Weighted cluster bounds for the depleted Kondo model on the comb at n = 7/4

Spin-½ electrons move on an infinite one-dimensional lattice with sites A, B, C and D in each cell. Each site i of kind B or C also has a localized spin ½, labelled i′. Each cell's bonds, with the far end's cell offset in brackets, are of three types:
  α (backbone): A–C, C–A(1), with t = 1
  β (teeth): A–B, with t = 0.5
  γ (teeth): C–D, with t = 0.5
Coordination numbers are 3 for A and C, and 1 for B and D.

  H = −Σ_bonds t T_ij + Σ_sites J_K S_i·S_i′,

with T_ij = Σ_σ (c†_iσ c_jσ + h.c.), n_i = n_i↑ + n_i↓ and S_i the spin at i. Here J_K = 0 on A and D; J_K = 4 on B and C. There are n = 7/4 electrons per site, or 7 per cell, and e is the ground-state energy per site. How well do clusters of 2 to 6 sites, and stars, bound e from below?

Bounds are rounded outwards (lower ones down, upper ones up), and levels are rounded down unless marked “about”; a tiny safety margin can shift even round values. Unless stated otherwise, gaps and percentages come from the printed numbers.

Single bonds. Sharing each site's terms equally among its bonds writes H − μ Σ n_i, with μ = 3.2, as a sum of two-site operators h.
  α, 2 per cell (1 = A, 2 = C): h = −T_12 + (4/3) S_2·S_2′ − (16/15)(n_1 + n_2). With N = 0 to 4 electrons the lowest levels are 0, −47/30 − 0.5√5 ≥ −2.6848, −4.2515, −3.7 − 0.5√5 ≥ −4.8181 and −64/15.
  β, 1 per cell (1 = A, 2 = B): h = −0.5 T_12 + 4 S_2·S_2′ − (16/15) n_1 − 3.2 n_2. The levels are 0, −6.2483, −7.4288, −7.9 − (1/30)√394 ≥ −8.5617 and −128/15.
  γ, 1 per cell (1 = C, 2 = D): h = −0.5 T_12 + (4/3) S_1·S_1′ − (16/15) n_1 − 3.2 n_2. The levels are 0, −79/30 − (1/30)√514 ≥ −3.3891, −6.6417, −6.9 − (1/30)√2434 ≥ −8.5446 and −128/15.
A cell has ⟨Σ n_i⟩ = 7, so e ≥ [2 × (−4.8181) − 8.5617 − 8.5446 + 3.2 × 7]/4 ≥ −1.0857.

Stars. Give each site its own terms, with μ = 3, and half of each of its bonds. Its neighbours then enter through a single orbital 2, with hopping ½√(Σt²).
  A: Σt² = 2 × 1² + 0.5², so h = −0.75 T_12 − 3 n_1, with lowest level −3 − 1.5√5 ≥ −6.3542 at N = 2.
  B: Σt² = 0.5², so h = −0.25 T_12 + 4 S_1·S_1′ − 3 n_1, with lowest level −6.25 at N = 3.
  C: Σt² = 2 × 1² + 0.5², so h = −0.75 T_12 + 4 S_1·S_1′ − 3 n_1, with lowest level −6.75 at N = 3.
  D: Σt² = 0.5², so h = −0.25 T_12 − 3 n_1, with lowest level −3 − 0.5√37 ≥ −6.0414 at N = 2.
So e ≥ [−6.3542 − 6.2500 − 6.7500 − 6.0414 + 3 × 7]/4 = −1.0989.

Upper bounds come from trial states. Uncorrelated sites, filled at random so as to minimize just the on-site terms, have energy −0.75. A Fermi sea among frozen local spins (hardly any net spin) gives e ≤ −0.56237. Matrix-product states of bond dimension 16 and 40 give e ≤ −0.90889 and −0.90892, the last with Sᶻ = 1/2 per cell. A gap is the distance from a lower bound to −0.90892, relative to the energy −0.75 + 0.90892 = 0.15892 gained over the uncorrelated sites.

Anderson's clusters. Averaging a ground state over the lattice's symmetries keeps its energy and gives equivalent terms equal means. So if a cluster operator h has the same total coefficient, for each type of term, as one cell of H − μ Σ n_i, then 4e − 7μ = ⟨h⟩, which is at least the lowest level λ of h over all sectors of particle number and Sᶻ. Each bound has its own best μ, and a cluster's means refer to a mixture of the lowest states of h with the right density. Several clusters (I, II, …) may share h, and then their λ add. In equal sharing, each of them counts once for every symmetric copy that it has per cell. The table gives the lower bound on e when each total is shared equally, and when the shares are optimized. Sites are named by position, so B1 is site B of cell 1.
row | sites | shape | bonds | largest sector | equal weights | optimized | gap | seconds
(a) | A0 B0 C0; A0 C0 D0 | path; path | 1α 1β; 1α 1γ | 28 | −1.01761 | −1.01718 | 68% | <0.1
(b) | A0 B0 C0 D0 | path | 1α 1β 1γ | 104 | −1.01718 | −1.01718 | 68% | <0.1
(c) | A0 B0 C0 D0 A1 | tree | 2α 1β 1γ | 325 | −0.98258 | −0.98050 | 45% | 0.1
(d) | A0 C0 D0 A1 B1 C1 | tree | 3α 1β 1γ | 2136 | −0.94849 | −0.91704 | 5.1% | 3

Number the sites as listed, from 1. Row (a) has bonds α 13, β 12 in I and α 12, γ 23 in II. Its optimized weights, at μ = 4.069, round to
  h on I = −2 T_13 − 0.5 T_12 + 4 S_2·S_2′ + 4 S_3·S_3′ − 4.069 n_1 − 4.069 n_2 − 4.007 n_3.
  h on II = −0.5 T_23 − 0.062 n_2 − 4.069 n_3.
With 0, 1, 2, … electrons the lowest levels are about 0.00, −8.04, −15.17, −19.82, −23.28, −24.290, −24.290 on I; 0.00, −4.13, −8.261, −8.261, −8.262, −8.262, −8.262 on II. The proved minima give e ≥ [−24.29015 − 8.26201 + 4.069 × 7]/4 = −1.01729. A separate certificate, not shown, has less rounded coefficients, and its own minima over all particle numbers give −1.01718.

Row (c) has bonds α 13 35, β 12, γ 34. In its certificate, at μ = 3.074, h is the sum over rows of the coefficient times the average of the operators.
operators | equal share | mean at equal shares (uncertified) | optimized coefficient, rounded
T_ij on α bonds, total −2:
  T_13 | 1/2 | 0.63 | −1.576
  T_35 | 1/2 | 0.60 | −0.424
n_i on A, total −3.074:
  n_1 | 1/2 | 1.85 | −2.928
  n_5 | 1/2 | 1.87 | −0.146
The terms that leave no choice add −0.5 T_12 − 0.5 T_34 + 4 S_2·S_2′ + 4 S_3·S_3′ − 3.074 n_2 − 3.074 n_3 − 3.074 n_4.
The levels are about 0.00, −6.83, −12.96, −16.29, −19.36, −22.41, −25.03, −25.25, −25.440, −25.440, −24.59. The proved minimum gives e ≥ [−25.44035 + 3.074 × 7]/4 ≥ −0.98059. A separate certificate with less rounded coefficients gives −0.98050. Equal weights let ⟨T_13⟩ exceed ⟨T_35⟩ by 0.03, and the optimum brings both to about 0.61.

Reweighting (c) gains 0.00208, or 2.8% of its gap at equal weights. By the unrounded bounds of separate runs, reweighting only n_i gives 11% of that gain and only T_ij gives 3%.

The gap 0.07158 of (c) splits among the terms of H by the difference of their uncertified means:
term | coefficient per site | mean in the bound | in the best trial state | part of the gap
T_ij on α bonds | −0.5 | 0.6134 | 0.4713 | 0.0711
T_ij on β bonds | −0.125 | 0.0969 | 0.0733 | 0.0030
T_ij on γ bonds | −0.125 | 0.1824 | 0.2302 | −0.0060
S_i·S_i′ on B | 1 | −0.1028 | −0.0148 | 0.0880
S_i·S_i′ on C | 1 | −0.5361 | −0.6206 | −0.0845

Result: −0.91704 ≤ e ≤ −0.90892, a gap of 5.1%. The lower bound comes from row (d), by a separate certificate that is not shown.